Do 6fπ and 6hπ cross in NLi⁹⁺?

An electron in ℝ³ has H = −½Δ − 7/r_A − 3/r_B in atomic units, with A and B fixed R apart. In ξ = (r_A+r_B)/R and η = (r_B−r_A)/R, the level 6fπ has axial angular momentum m = 1, 2 nodes in ξ and 2 nodes in η, and 6hπ has m = 1, no node in ξ and 4 nodes in η (the names are those of the united atom). Are their energies E(R) ever equal?

Bounds are rounded outwards (lower ones down, upper ones up). The column "apart by at least" and the percentage come from the printed bounds.

6fπ starts from charge 10's 6f as −25/18 − (5/108)R². 4pπ, 5dπ and 6fπ never cross, so at large R they end at −49/32 (n = 4 on A), −49/50 (n = 5 on A) and −49/72 (n = 6 on A), 6fπ with parabolic numbers n₁ = 2, n₂ = 2. There it is about −49/72 − 3/R.
6hπ starts from charge 10's 6h as −25/18 − 0.01360R². 2pπ, 3dπ, 4fπ, 5gπ and 6hπ never cross, so at large R they end at −49/8 (n = 2 on A), −49/18 (n = 3 on A), −49/32 (n = 4 on A), −9/8 (n = 2 on B) and −49/50 (n = 5 on A), 6hπ with parabolic numbers n₁ = 0, n₂ = 3. There it is about −49/50 − 3/R − 135/(14R²).
These series put 6fπ lower at small R and 6hπ lower at large R.

With E = −2p²/R², 2r_Ar_B(H−E) is the sum of X = −∂(ξ²−1)∂ + 1/(ξ²−1) + p²(ξ²−1) − 10Rξ on ξ > 1 and Y = −∂(1−η²)∂ + 1/(1−η²) + p²(1−η²) − 4Rη on |η| < 1. 6fπ pairs X's third eigenvalue α with Y's third β, and 6hπ the lowest with the fifth. As α + β grows with p and vanishes at the level, a level is above a trial energy exactly when its α + β > 0 there. On Laguerre and Legendre series, X and Y are diagonal plus a sum of squares. Dropping the squares beyond a cut gives exact floors under α and β, and zeroing the coefficients beyond it gives ceilings.
At R = 1.5 and p = 1.27, 6fπ has α ≤ −13.36 and β ≤ 13.17, so α + β ≤ −0.19; 6hπ has α ≥ −30.7 and β ≥ 30.9, so α + β ≥ 0.2. So 6fπ < −2(1.27/1.5)² < 6hπ.
At R = 2.5 and p = 2.13, 6fπ has α ≥ −14.4 and β ≥ 15.2, so α + β ≥ 0.8; 6hπ has α ≤ −33.3 and β ≤ 32.8, so α + β ≤ −0.5. So 6hπ < −2(2.13/2.5)² < 6fπ.
Hence they cross between 1.5 and 2.5. At 2.5, cuts at N Laguerre and L Legendre terms give:
N | L | 6hπ | 6fπ | apart by at least | time
4 | 6 | [−1.61, −1.46] | [−1.42, −1.38] | 0.04 | 10 ms
5 | 8 | [−1.4858, −1.4843] | [−1.4085, −1.4081] | 0.0758 | 10 ms

Bisecting [1.5, 2.5], with cuts that enclose each level to 1/30 of their difference before rounding:
R | 6fπ | 6hπ | lower | N, L (each the larger of the two levels')
2 | [−1.438, −1.437] | [−1.449, −1.447] | 6hπ | 5, 8
1.8 | [−1.4445, −1.4443] | [−1.4361, −1.4359] | 6fπ | 6, 8
1.9 | [−1.44148, −1.44147] | [−1.44167, −1.44166] | 6hπ | 6, 9
1.85 | [−1.4431, −1.4430] | [−1.4388, −1.4387] | 6fπ | 6, 9
1.88 | [−1.4422, −1.4421] | [−1.4405, −1.4404] | 6fπ | 6, 9
1.89 | [−1.44181, −1.44180] | [−1.44108, −1.44106] | 6fπ | 6, 9
1.895 | [−1.44165, −1.44163] | [−1.44138, −1.44136] | 6fπ | 6, 9
A crossing lies in [1.895, 1.9], a range of 0.26%. The product RE falls as R grows, by the virial theorem, so the energy there is between 1.9×(−1.4415)/1.895 ≥ −1.4454 and 1.895×(−1.4416)/1.9 ≤ −1.4378, using long cuts for 6fπ's floor at 1.9 and its ceiling at 1.895.

There, uncertified, 6fπ has kinetic energy 1.38, ⟨ξ⟩ = 2.66 and ⟨η⟩ = −0.12 in its eigenfunctions of X and Y, and 6hπ has 1.55, 3.35 and −0.06, so the slopes differ by 0.17/1.90 ≈ 0.089. Both have m = 1, yet the non-crossing rule fails, because α is a further conserved quantity: about −13.9 for 6fπ and −31.6 for 6hπ.

Since RE falls, on a stretch [x, y] the difference 6fπ − 6hπ is at least (y × 6fπ's floor at y − x × 6hπ's ceiling at x)/y:
on [4, 5], (4×1.63 − 5×1.2)/5 ≥ 0.104;
on [3.44, 4], (3.44×1.57 − 4×1.29)/4 ≥ 0.0602;
on [3.1, 3.44], (3.1×1.54 − 3.44×1.34)/3.44 ≥ 0.0477;
on [2.86, 3.1], (2.86×1.51 − 3.1×1.37)/3.1 ≥ 0.0230;
on [2.69, 2.86], (2.69×1.5 − 2.86×1.39)/2.86 ≥ 0.0208;
on [2.56, 2.69], (2.56×1.48 − 2.69×1.4)/2.69 ≥ 0.00847;
on [2.5, 2.56], (2.5×1.484 − 2.56×1.404)/2.56 ≥ 0.0452.
That excludes a crossing from 2.5 to 5.